Replacing the long-range repulsion in a C₉H₉ radical with one square by a short-range lower bound

The molecule is C₉H₉, with the SMILES [CH2]C=C(C=C)C1=CC=C1. Its nine carbons, numbered in that order, have one π orbital each, and the nine bonds are 1–2–3–4–5, 6–7–8–9, 3–6 and 6–9. The Hamiltonian is H = −t Σ hᵢⱼ + U Σ nᵢ↑nᵢ↓ + Σ Vᵢⱼ(nᵢ − 1)(nⱼ − 1), where hᵢⱼ = Σσ (c†ᵢσ cⱼσ + h.c.) hops along a bond. Here t = 2.4 eV and U = 11.13 eV. The geometry is idealized as flat, with bonds of 1.4 Å, regular rings, radial bonds from the rings and 120° angles in the chains; 1–2–3–4, 6–3–4–5 and 2–3–6–7 are trans. The last sum has each pair of atoms once. At r Å apart, Vᵢⱼ is the Mataga–Nishimoto form U/(1 + Ur/14.4) rounded to 0.01 eV, which at the shortest distances gives 5.35 eV at 1.40 Å, 4.40 eV at 1.98 Å and 3.87 eV at 2.425 Å.

E₀ is the lowest energy of this finite Pariser–Parr–Pople model with nine π electrons. How much of the repulsion can a short-range model keep, while staying below it as an operator?

Bounds are rounded outwards (lower ones down, upper ones up), and the uniform repulsion W is rounded down. Errors come from the printed numbers.

Up to one-body terms the repulsion is ½Σᵢⱼ Vᵢⱼnᵢnⱼ, with Vᵢᵢ = U. Some of its rows are:
atom 1: 11.13, 5.35, 3.87, 2.88, 2.62, 3.52, 2.64, 2.64, 3.53
atom 2: 5.35, 11.13, 5.35, 3.87, 3.52, 3.87, 2.83, 2.59, 3.28
atom 3: 3.87, 5.35, 11.13, 5.35, 3.87, 5.35, 3.71, 3.08, 3.71
atom 4: 2.88, 3.87, 5.35, 11.13, 5.35, 3.87, 3.28, 2.59, 2.83
atom 5: 2.62, 3.52, 3.87, 5.35, 11.13, 2.88, 2.49, 2.09, 2.29
atom 6: 3.52, 3.87, 5.35, 3.87, 2.88, 11.13, 5.35, 4.40, 5.35
atom 7: 2.64, 2.83, 3.71, 3.28, 2.49, 5.35, 11.13, 5.35, 4.40
atom 8: 2.64, 2.59, 3.08, 2.59, 2.09, 4.40, 5.35, 11.13, 5.35

Put xᵢ = nᵢ − 1, so that Σxᵢ = 0; all eigenvalues below are on such neutral vectors. If V − W is positive semidefinite on them, dropping ½x·(V − W)x can only lower the energy. This is Onsager's argument, and it leaves the repulsion W and a one-body potential. The simpler model's ground state, tried in the full H, also gives an upper bound. A uniform on-site W can be as large as V's least eigenvalue, 4.546 eV, whose charge pattern is (0.08, −0.28, 0.55, −0.28, 0.11, −0.54, 0.30, −0.22, 0.28). With W = 4.54 eV, the dropped term's mean in H's numerical ground state is spread over V's eigenvectors as follows.

eigenvalue v | ⟨x²⟩ along it | ½(v − 4.54)⟨x²⟩
4.546 | 0.5034 | 0.002
4.943 | 0.4184 | 0.084
5.579 | 0.4655 | 0.242
5.943 | 0.3833 | 0.269
6.567 | 0.2466 | 0.250
7.710 | 0.2386 | 0.378
10.214 | 0.0718 | 0.204
13.472 | 0.0647 | 0.289

A small semidefinite program then chooses, for each of three ranges, a W that is positive semidefinite on neutral vectors and makes that mean nearly least, and V − W ⪰ 0 is checked exactly after rounding. The table has each entry where some W isn't 0.

atom or pair | V | W on-site | W up to one bond | W up to two bonds
1 | 11.13 | 6.73 | 7.55 | 7.02
2 | 11.13 | 4.10 | 6.55 | 7.11
3 | 11.13 | 4.62 | 5.89 | 6.49
4 | 11.13 | 3.79 | 6.75 | 5.98
5 | 11.13 | 7.00 | 7.39 | 6.86
6 | 11.13 | 4.09 | 5.54 | 7.70
7 | 11.13 | 4.94 | 6.71 | 8.45
8 | 11.13 | 4.87 | 6.86 | 9.31
9 | 11.13 | 4.80 | 5.89 | 7.86
1–2 | 5.35 | 0 | 1.52 | 1.57
2–3 | 5.35 | 0 | 0.69 | 1.14
3–4 | 5.35 | 0 | 0.80 | 0.92
3–6 | 5.35 | 0 | 0.71 | 1.40
4–5 | 5.35 | 0 | 1.51 | 0.81
6–7 | 5.35 | 0 | 0.59 | 2.45
6–9 | 5.35 | 0 | 0.46 | 2.07
7–8 | 5.35 | 0 | 1.26 | 3.29
8–9 | 5.35 | 0 | 0.79 | 2.92
1–3 | 3.87 | 0 | 0 | −0.06
2–4 | 3.87 | 0 | 0 | 0.05
2–6 | 3.87 | 0 | 0 | 0.34
3–5 | 3.87 | 0 | 0 | −0.07
3–7 | 3.71 | 0 | 0 | 0.24
3–9 | 3.71 | 0 | 0 | 0.04
4–6 | 3.87 | 0 | 0 | 0.45
6–8 | 4.40 | 0 | 0 | 1.84
7–9 | 4.40 | 0 | 0 | 1.72

Each interacting model's energy is certified by Barta's inequality in Lieb's cone of spin-reflection-positive states, in about 0.2 s. The best determinant found gives −13.744 eV, which is 1.632 eV above the last row's upper bound. Errors are measured from that bound, as shares of this correlation energy.

W | largest eigenvalue of V − W | dropped term's mean in H's state | Σ⟨nᵢ↑nᵢ↓⟩ in the simpler model | E₀ ≥ | E₀ ≤ | lower bound's error
none (Hartree) | 13.47 | 7.148 | 2.12 | −25.401 | −12.297 | 614%
uniform on-site | 8.93 | 1.718 | 1.43 | −17.336 | −15.086 | 120%
on-site | 8.56 | 1.286 | 1.36 | −16.834 | −15.171 | 89%
up to one bond | 5.27 | 0.478 | 1.26 | −15.888 | −15.339 | 31%
up to two bonds | 3.19 | 0.257 | 1.23 | −15.645 | −15.364 | 16%
all of V | 0.00 | 0.000 | 1.20 | −15.377 | −15.376 | –

Cutting V off in the fluctuations x, while keeping the one-body potential, isn't safe. Taking U alone or U and the bonds' Vᵢⱼ as W leaves least eigenvalues of −6.58 and −7.46 eV in V − W, and gives energies of about −10.671 and −15.269 eV, both above E₀.